Bounds on ground-state correlations in the site-dependent Hubbard model on the chain at n = 1/2

Spin-½ electrons move on an infinite one-dimensional lattice with sites A and B in each cell. Each cell's bonds, with the far end's cell offset in brackets, are A–B, B–A(1). Each site has two bonds.

  H = −Σ_bonds t T_ij + Σ_sites U d_i,

with T_ij = Σ_σ (c†_iσ c_jσ + h.c.), n_i = n_i↑ + n_i↓ and d_i = n_i↑ n_i↓. Here t = 1; U = 0 on A; U = 6 on B. There are n = 1/2 electrons per site, or 1 per cell, and e is the ground-state energy per site. What can be proved about ⟨d(B0)⟩ and ⟨S(A0)·S(B0)⟩, with S_i the spin at i, and about other local means, in any ground state averaged over the translations and point symmetries of H? Sites are named by position, so B1 is site B of cell 1.

Bounds and proved ranges are rounded outwards (lower ends down, upper ends up), and a tiny safety margin can shift even round values. Percentages and ratios come from the printed numbers.

Averaging also over spin rotations changes none of the means bounded here. The state's expectation values (moments) have the given density, and obey four more kinds of constraint. Minimizing and maximizing a mean over all symmetric moments that do so is a semidefinite program, whose dual certifies the range.

Positivity: ⟨O†O⟩ ≥ 0 for every O on one bond, and for all linear combinations of the following. Operators are taken from windows: those of radius 0 to 5, counted in bonds, around the site B0 hold 1, 3, 5, 7, 9 and 11 sites. The largest supplies c_i; b_i. That of radius 3 supplies S_i; {n_i, n_i²}; c_i c_i; c†_i c_j; c_i c_j; ñ_i c_j; S_i c_j; c†_i c_j c_j; S_i S_j; S_i c_l. Here a pair i, j is a bond; l is two bonds from i; ñ_i = n_i − 1; b_iσ = (2n_i,−σ − 1)c_iσ. Adjoints and all spin components are included. Positivity is also imposed for all O on the sites A0 B0 A1 and B0 A1 B1. These involve 717 moments and give e ≥ −0.8401.

Energy: a ground state lies below every trial state. Uncorrelated sites, filled at random so as to minimize just the on-site terms, have energy 0. A Hartree–Fock state in a doubled cell (local spins up to 0.16, hardly any net spin) gives e ≤ −0.7796. Matrix-product states of bond dimension 16, 40 and 100 give e ≤ −0.8227, −0.8246 and −0.8248. So the moments' energy is held below −0.8248.

Stationarity: ⟨[H, O]⟩ = 0 for every number-conserving O. A search among O of low degree gave 32 independent equations with no new moments, raising the bound to −0.8395. Examples follow. We write P_ij = c†_i↑ c†_i↓ c_j↓ c_j↑ + h.c., X_ij = Σ_σ (c†_iσ c_jσ + h.c.) n_i,−σ, Y_ij = Σ_σ (c†_iσ c_jσ + h.c.)(n_i,−σ − n_j,−σ)², S_ij = ½ c†_i σ c_j + h.c. (σ being the Pauli matrices) and R_kij = c†_k↑ c†_k↓ (c_i↓ c_j↑ + c_j↓ c_i↑) + h.c.
O = Σ_σ c†_iσ c_jσ − h.c., with i = B1, j = A1, gives after merging equivalent terms
  −2⟨n(A1)⟩ + 2⟨n(B1)⟩ + 6⟨X(B1,A1)⟩ − ⟨T(A1,A2)⟩ + ⟨T(B0,B1)⟩ = 0.
From the best trial state's unrounded means these terms are about −1.13478, 0.86522, 0.51270, −0.70856 and 0.46521, with sum −0.00021. Without stationarity, the moments found at the lowest and highest ⟨d(B0)⟩ make it −0.45 and 0.46.
O = Σ_σ n_i,−σ c†_iσ c_jσ − h.c., with i = B1, j = A1, gives after merging equivalent terms
  4⟨d(B1)⟩ − ⟨n(A1) n(B1)⟩ + 4⟨S(A1)·S(B1)⟩ + 2⟨P(A1,B1)⟩ + 6⟨X(B1,A1)⟩ + ⟨X(B0,B1)⟩ − 0.5⟨n(B1) T(A1,A2)⟩ + 2⟨S(B1)·S(A1,A2)⟩ + ⟨R(B1,A1,A2)⟩ = 0.
From the best trial state's unrounded means these terms are about 0.04, −0.15, −0.31, 0.09, 0.51, 0.06, −0.05, −0.28 and 0.09, which cancel to two decimals. Without stationarity, the moments found at the lowest and highest ⟨d(B0)⟩ make it −0.45 and 0.46.
O = Σ_σ n_i,−σ c†_iσ c_jσ − h.c., with i = A1, j = B1, gives after merging equivalent terms
  4⟨d(A1)⟩ − ⟨n(A1) n(B1)⟩ + 4⟨S(A1)·S(B1)⟩ + 2⟨P(A1,B1)⟩ − 3⟨X(A1,B1)⟩ − 3⟨X(B1,A1)⟩ + 3⟨Y(A1,B1)⟩ + ⟨X(A1,A2)⟩ − 0.5⟨n(A1) T(B0,B1)⟩ + 2⟨S(A1)·S(B0,B1)⟩ + ⟨R(A1,B0,B1)⟩ = 0.
From the best trial state's unrounded means these terms are about 0.32, −0.15, −0.31, 0.09, −0.76, −0.26, 0.99, 0.20, −0.06, −0.30 and 0.24, which cancel to two decimals.

Stability: the state is a ground state of H − μN for some chemical potential μ, so ⟨O†[H − μN, O]⟩ ≥ 0. This is imposed for linear combinations of one-site operators from the window of radius 3. Since μ is unknown, they have to conserve N. For Hermitian O it is the sum rule ⟨[O, [H, O]]⟩ ≥ 0:
  O = d(B0) gives 2⟨X(B0,A0)⟩ ≥ 0;
  O = n(B0) gives 2⟨T(A0,B0)⟩ ≥ 0.

The table has the proved ranges as constraints are added, and then as some are weakened again.
constraints | ⟨d(B0)⟩ | ⟨S(A0)·S(B0)⟩ | seconds
single bonds and energy | 0.0000 to 0.0585 | −0.2191 to 0.0220 | <0.1
positivity and energy | 0.0010 to 0.0222 | −0.1009 to −0.0521 | 4
+ stationarity | 0.0065 to 0.0127 | −0.0922 to −0.0576 | 4
+ stability | 0.0065 to 0.0127 | −0.0922 to −0.0576 | 4
all four, with the mean-field ceiling −0.7796 | 0.0037 to 0.0220 | −0.1052 to −0.0273 | 3
no energy ceiling | 0.0000 to 0.3076 | −0.1893 to 0.1251 | 3
no energy ceiling and no stability | 0.0000 to 0.4526 | −0.1893 to 0.1251 | 3
For ⟨d(B0)⟩, stationarity narrows the range by 71%. With no ceiling it is 50 times as wide, and there stability cuts 32% of the range. For ⟨S(A0)·S(B0)⟩, stationarity narrows the range by 29%. With no ceiling it is 9.1 times as wide.

With all constraints, the proved ranges are these, beside uncertified values.
mean | bonds apart | proved range | best trial state | mean field
⟨n(B0)⟩ | 0 | 0.410 to 0.466 | 0.433 | 0.419
⟨n(A0)⟩ | 0 | 0.534 to 0.590 | 0.567 | 0.581
⟨d(B0)⟩ | 0 | 0.0065 to 0.0127 | 0.0093 | 0.0197
⟨d(A0)⟩ | 0 | 0.055 to 0.101 | 0.080 | 0.084
⟨T(A0,B0)⟩ | 1 | 0.844 to 0.867 | 0.853 | 0.839
⟨T(B0,B1)⟩ | 2 | 0.419 to 0.519 | 0.465 | 0.380
⟨T(A0,A1)⟩ | 2 | 0.630 to 0.783 | 0.709 | 0.697
⟨T(A0,B1)⟩ | 3 | 0.175 to 0.332 | 0.264 | 0.210
⟨S(A0)·S(B0)⟩ | 1 | −0.0922 to −0.0576 | −0.0768 | −0.0599
⟨S(B0)·S(B1)⟩ | 2 | −0.106 to −0.023 | −0.055 | −0.038
⟨S(A0)·S(A1)⟩ | 2 | −0.091 to −0.012 | −0.045 | −0.041
⟨n(A0) n(B0)⟩ | 1 | 0.118 to 0.172 | 0.146 | 0.131
⟨n(B0) n(B1)⟩ | 2 | 0.117 to 0.229 | 0.173 | 0.157
⟨n(A0) n(A1)⟩ | 2 | 0.121 to 0.351 | 0.249 | 0.257
⟨P(A0,B0)⟩ | 1 | 0.030 to 0.056 | 0.043 | 0.064
⟨P(B0,B1)⟩ | 2 | −0.002 to 0.019 | 0.008 | 0.018

The sign of the spin correlation is antiferromagnetic for ⟨S(A0)·S(B0)⟩, ⟨S(B0)·S(B1)⟩ and ⟨S(A0)·S(A1)⟩. The ranges prove, for instance, ⟨n(A0)⟩ > ⟨n(B0)⟩, ⟨d(A0)⟩ > ⟨d(B0)⟩ and ⟨T(A0,A1)⟩ > ⟨T(B0,B1)⟩. They exclude the mean-field value of ⟨d(B0)⟩, ⟨T(A0,B0)⟩, ⟨T(B0,B1)⟩ and ⟨P(A0,B0)⟩. The energy itself is known to 1.8% of the 0.8248 gained over the uncorrelated sites: −0.8395 ≤ e ≤ −0.8248.